Casimir bounds for spins 1/2 on a square antiprism

All 8 sites have spin s = 1/2. H = Σ J Sᵢ·Sⱼ over 16 bonds:
J = 2 on 1–5, 1–6, 2–6, 2–7, 3–7, 3–8, 4–5, 4–8
J = −1 on 1–2, 1–4, 2–3, 3–4, 5–6, 5–8, 6–7, 7–8
Bound E₀, the lowest of its 256 energies, by splitting H into solvable pieces.

Bounds are rounded outwards (lower ones down, upper ones up). Gaps, the slack and its shares come from the printed numbers.

If H is a sum of pieces, E₀ is at least the sum of their lowest eigenvalues. S(A) sums the spins on the sites A, so S(A)² = Σ s(s+1) + 2Σ Sᵢ·Sⱼ. Two such spins of sizes a and b, coupled to c (written a ⊗ b → c), have S(A)·S(B) = [c(c+1) − a(a+1) − b(b+1)]/2. Images are under the 16 symmetries generated by (2 4)(5 6)(7 8), (1 2)(3 4)(5 7) and (1 5 4 8 3 7 2 6).

Minimizing each bond, E₀ ≥ −8×(1/2)×(1/2) − 8×2×(1/2)×(1/2 + 1) = −14. That would need S₁·S(5,6) = −2×0.75 = −1.5, below its minimum −1.

A star is a site with some of its neighbours. A linear program shares the couplings among stars:
  S₁·S(5,6) ≥ −(1/2)×(1 + 1) = −1 [8 images]
  −S₁·S₂ ≥ −(1/2)×(1/2) = −0.25; likewise S₁·S₄, S₂·S₃, S₃·S₄, S₅·S₆, S₅·S₈, S₆·S₇ and S₇·S₈
Pairs in several pieces get their full J: 2×1 = 2 on 1–5 (and pairs equivalent by symmetry). So E₀ ≥ −8×1 − 8×0.25 = −10. Triangles such as S(1,2,6)² gain nothing. Bicliques such as S(1,3)·S(2,4) gain nothing.

Any state's mean energy bounds E₀ from above. A collinear state with 5, 6, 7, 8 down satisfies every bond and gives −8×0.5 − 8×0.25 = −6. In a coupled state Sᵢ acts as gᵢS(A) (projection theorem), with g = 1 at first. Joining A to B adds the energy K times the product S(A)·S(B), where K = Σ J gᵢgⱼ over the bonds between them:
  Align S(2,3) to 1: g = 1/2, inner bonds −1×0.25 = −0.25.
  Align S(5,8) to 1: g = 1/2, inner bonds −1×0.25 = −0.25.
  S(2,3) with S₇, 1 ⊗ 1/2 → 1/2: product (0.75 − 2 − 0.75)/2 = −1, K = 2×2×(1/2) = 2, energy −2; g scales by (2 − 1)/0.75 = 4/3 and −1/3.
  S₁ with S(2,3,7), 1/2 ⊗ 1/2 → 1: product (2 − 0.75 − 0.75)/2 = 0.25, K = −1×(2/3) = −2/3, energy −1/6; g scales by 1/2 and 1/2.
  S(1,2,3,7) with S₆, 1 ⊗ 1/2 → 1/2: product (0.75 − 2 − 0.75)/2 = −1, K = 2×(1/2) + 2×(1/3) − 1×(−1/6) = 11/6, energy −11/6; g scales by (2 − 1)/0.75 = 4/3 and −1/3.
  S₄ with S(5,8), 1/2 ⊗ 1 → 1/2: product (0.75 − 0.75 − 2)/2 = −1, K = 2×2×(1/2) = 2, energy −2; g scales by (0.75 − 1)/0.75 = −1/3 and 4/3.
  S(1,2,3,6,7) with S(4,5,8), 1/2 ⊗ 1/2 → 0: product (0 − 0.75 − 0.75)/2 = −0.75, K = −2×1×(−1/3)×(2/3) + 2×(2/3)×(2/3) − 1×(−1/3)×(4/9) + 2×(4/9)×(2/3) − 1×(−2/9)×(2/3) = 20/9, energy −5/3.
So E₀ ≤ −2×0.25 − 2×2 − 1/6 − 11/6 − 5/3 = −49/6, with S = 0.

method | certified E₀ | relative gap to −8.9706
16 bonds | ≥ −14.0000 | 56%
+ 88 stars | ≥ −10.0000 | 11%
+ 8 triangles | ≥ −10.0000 | 11%
+ 10 bicliques | ≥ −10.0000 | 11%
+ mixtures of S(A)², S(B)², S(A)·S(B) (<0.1 s) | ≥ −10.0000 | 11%
SDP, ⟨O†O⟩ ≥ 0 for O linear in the spins (4 moments, <0.1 s) | ≥ −18.0001 | 101%
SDP, O quadratic (26 moments, <0.1 s) | ≥ −8.9750 | 0.049%
collinear | ≤ −6.0000 | 33%
coupled | ≤ −8.1666 | 9.0%
diagonalization (blocks ≤ 28, <0.1 s) | −8.9707 to −8.9706 | 0

Uncertified ⟨Sᵢ·Sⱼ⟩, averaged over images, in the ground state (coupled state in brackets): 0.218 (0.174) on 1–2, −0.452 (−0.424) on 1–5. The last split's slack, −8.9706 + 10 = 1.0294, divides among its pieces by how far their means in that state (from unrounded correlations) exceed their minima:
piece | mean | minimum | share with images
S₁·S(5,6) | −0.903 | −1 | 75%
−S₁·S₂ | −0.2183 | −0.25 | 25%

Diagonalization finds S = 0 for the ground state. It puts other total spins, led by 1, above −7.8422, so at least 1.1284 higher.